Four particles on a line with contact forces, of masses 1, 1, 2 and 1

In the 1D continuum (ħ = 1), four particles with masses 1, 1, 2 and 1 have
H = p₁²/2 + p₂²/2 + p₃²/4 + p₄²/2 − 4δ(x₁₂) − δ(x₁₃) − 2δ(x₁₄) − δ(x₂₃) − 2δ(x₂₄) − 6δ(x₃₄).
E is the bottom of the spectrum at zero total momentum, with no exchange symmetry imposed. Here xᵢⱼ = xᵢ − xⱼ.

Final and intermediate bounds are rounded outwards (lower ones down, upper ones up). Percentage gaps come from the printed bounds.

1. Pairs. If the momentum k is conjugate to a separation x, the lowest level of ak² − gδ(x) is −g²/(4a). A sum of such terms is at least the sum of their minima, and repulsions can be dropped. If each particle splits its kinetic energy equally among its pairs, they get a = 1/3, 1/4, 1/3, 1/4, 1/3, 1/4, and E ≥ −(16/(1/3) + 2/(1/4) + 2·4/(1/3) + 36/(1/4))/4 = −56.

2. Local energy. The kinks of ψ = exp(−(1/3)(6|x₁₂| + 2|x₁₃| + 3|x₁₄| + 2|x₂₃| + 3|x₂₄| + 12|x₃₄|)) cancel every δ. With the particles in a given order, ψ decays along each gap at a rate that sums the coefficients across it. Let Q = Σ (change of rate at a particle)²/(its mass). With rates in units of 1/3, Hψ/ψ = −(1/18)Q. Up to symmetry the orders are
1234: rates 11, 10, 18; Q = 11² + 1² + 8²/2 + 18² = 478
1243: rates 11, 10, 16; Q = 11² + 1² + 6² + 16²/2 = 286
1324: rates 11, 23, 18; Q = 11² + 12²/2 + 5² + 18² = 542
1342: rates 11, 23, 11; Q = 11² + 12²/2 + 12² + 11² = 458
1423: rates 11, 23, 16; Q = 11² + 12² + 7² + 16²/2 = 442
3124: rates 16, 23, 18; Q = 16²/2 + 7² + 5² + 18² = 526
By Barta's inequality the worst order, 1324, gives E ≥ −(1/18)·542 = −271/9 ≥ −30.12.

3. The same ψ as a trial state. An order's weight is its relative multiplicity (1 unless marked) over the product of its rates:
Σ weights = 1/1980 + 1/1760 + 1/4554 + 1/2783 + 1/4048 + 1/6624 ≤ 0.0020502,
Σ weights·Q = 478/1980 + 286/1760 + 542/4554 + 458/2783 + 442/4048 + 526/6624 ≥ 0.87609,
so E ≤ −(1/18)·0.87609/0.0020502 ≤ −23.73.

Result: −30.12 ≤ E ≤ −23.73. Relative to the trial state's total binding, 23.73, the gaps are 136% (equal shares) and 26.9% (local energy). Orders equivalent to 1324 hold 10.7% of ψ², and those equivalent to 1243, with the largest weight, hold 27.7%.

The same argument bounds each pair of fragments. Their largest Q add up to one of these values, each shown for one split:
234 and 1: 14²/2 + 1² + 15² = 324
124 and 3: 9² + 9² = 162
123 and 4: 8² + 8² = 128
34 and 12: 12²/2 + 12² + 6² + 6² = 288
24 and 13: 3² + 3² + 2² + 2²/2 = 24
So the break-up threshold is at least −(1/18)·324 = −18, and the cluster is bound by at least 5.73.

Second case. Four particles with masses 1, 1, 1 and 2 have
H = p₁²/2 + p₂²/2 + p₃²/2 + p₄²/4 − δ(x₁₃) − δ(x₂₃) − 4δ(x₃₄).

1. Pairs. If each particle splits its kinetic energy equally among its attractive pairs, they get a = 2/3, 2/3, 5/12, and E ≥ −(2/(2/3) + 16/(5/12))/4 = −10.35.

2. Local energy. The kinks of ψ = exp(−(1/6)(3|x₁₃| + 3|x₂₃| + 16|x₃₄|)) cancel every δ. With rates in units of 1/6, Hψ/ψ = −(1/72)Q. Up to symmetry the orders are
1234: rates 3, 6, 16; Q = 3² + 3² + 10² + 16²/2 = 246
1243: rates 3, 6, 22; Q = 3² + 3² + 16²/2 + 22² = 630
1324: rates 3, 19, 16; Q = 3² + 16² + 3² + 16²/2 = 402
1342: rates 3, 19, 3; Q = 3² + 16² + 16²/2 + 3² = 402
1423: rates 3, 19, 22; Q = 3² + 16²/2 + 3² + 22² = 630
3124: rates 22, 19, 16; Q = 22² + 3² + 3² + 16²/2 = 630
By Barta's inequality a worst order, 1243, gives E ≥ −(1/72)·630 = −8.75.

3. The same ψ as a trial state.
Σ weights = 1/288 + 1/396 + 1/912 + 1/171 + 1/1254 + 1/6688 = 1/72 ≤ 0.013889,
Σ weights·Q = 246/288 + 630/396 + 402/912 + 402/171 + 630/1254 + 630/6688 = 35/6 ≥ 5.8333,
so E ≤ −(1/72)·5.8333/0.013889 ≤ −5.833.

Result: −8.75 ≤ E ≤ −5.833. Relative to the trial state's total binding, 5.833, the gaps are 77.4% (equal shares) and 50.0% (local energy). Orders equivalent to 1243 hold 18.2% of ψ², and those equivalent to 1342, with the largest weight, hold 42.1%.

The same argument bounds each pair of fragments. Their largest Q add up to one of these values, each shown for one split:
234 and 1: 3² + 16²/2 + 19² = 498
124 and 3: 0
123 and 4: 3² + 3² + 6² = 54
34 and 12: 16² + 16²/2 = 384
24 and 13: 3² + 3² = 18
So the break-up threshold is at least −(1/72)·498 ≥ −6.917, which is too low for −5.833 to prove binding.

Third case. Four particles with masses 1, 1, 1 and 2 have
H = p₁²/2 + p₂²/2 + p₃²/2 + p₄²/4 − δ(x₁₂) − 2δ(x₁₃) − 6δ(x₁₄) − 2δ(x₂₃) − 6δ(x₂₄) − 3δ(x₃₄).

1. Pairs. If each particle splits its kinetic energy equally among its pairs, they get a = 1/3, 1/3, 1/4, 1/3, 1/4, 1/4, and E ≥ −(1/(1/3) + 2·4/(1/3) + 2·36/(1/4) + 9/(1/4))/4 = −87.75.

2. Local energy. The kinks of ψ = exp(−(1/2)(|x₁₂| + 2|x₁₃| + 8|x₁₄| + 2|x₂₃| + 8|x₂₄| + 4|x₃₄|)) cancel every δ. With rates in units of 1/2, Hψ/ψ = −(1/8)Q. Up to symmetry the orders are
1234: rates 11, 20, 20; Q = 11² + 9² + 20²/2 = 402
1243: rates 11, 20, 8; Q = 11² + 9² + 12²/2 + 8² = 338
1324: rates 11, 15, 20; Q = 11² + 4² + 5² + 20²/2 = 362
1342: rates 11, 15, 11; Q = 11² + 4² + 4²/2 + 11² = 266
1423: rates 11, 15, 8; Q = 11² + 4²/2 + 7² + 8² = 242
3124: rates 8, 15, 20; Q = 8² + 7² + 5² + 20²/2 = 338
By Barta's inequality the worst order, 1234, gives E ≥ −(1/8)·402 = −50.25.

3. The same ψ as a trial state.
Σ weights = 1/4400 + 1/1760 + 1/3300 + 1/1815 + 1/1320 + 1/2400 = 41/14520 ≤ 0.0028237,
Σ weights·Q = 402/4400 + 338/1760 + 362/3300 + 266/1815 + 242/1320 + 338/2400 ≥ 0.86382,
so E ≤ −(1/8)·0.86382/0.0028237 ≤ −38.23.

Result: −50.25 ≤ E ≤ −38.23. Relative to the trial state's total binding, 38.23, the gaps are 130% (equal shares) and 31.4% (local energy). Orders equivalent to 1234 hold 8.0% of ψ², and those equivalent to 1423, with the largest weight, hold 26.8%.

The same argument bounds each pair of fragments. Their largest Q add up to one of these values, each shown for one split:
234 and 1: 10² + 2² + 12²/2 = 176
124 and 3: 9² + 7² + 16²/2 = 258
123 and 4: 3² + 1² + 4² = 26
24 and 13: 8² + 8²/2 + 2² + 2² = 104
So the break-up threshold is at least −(1/8)·258 = −32.25, and the cluster is bound by at least 5.98.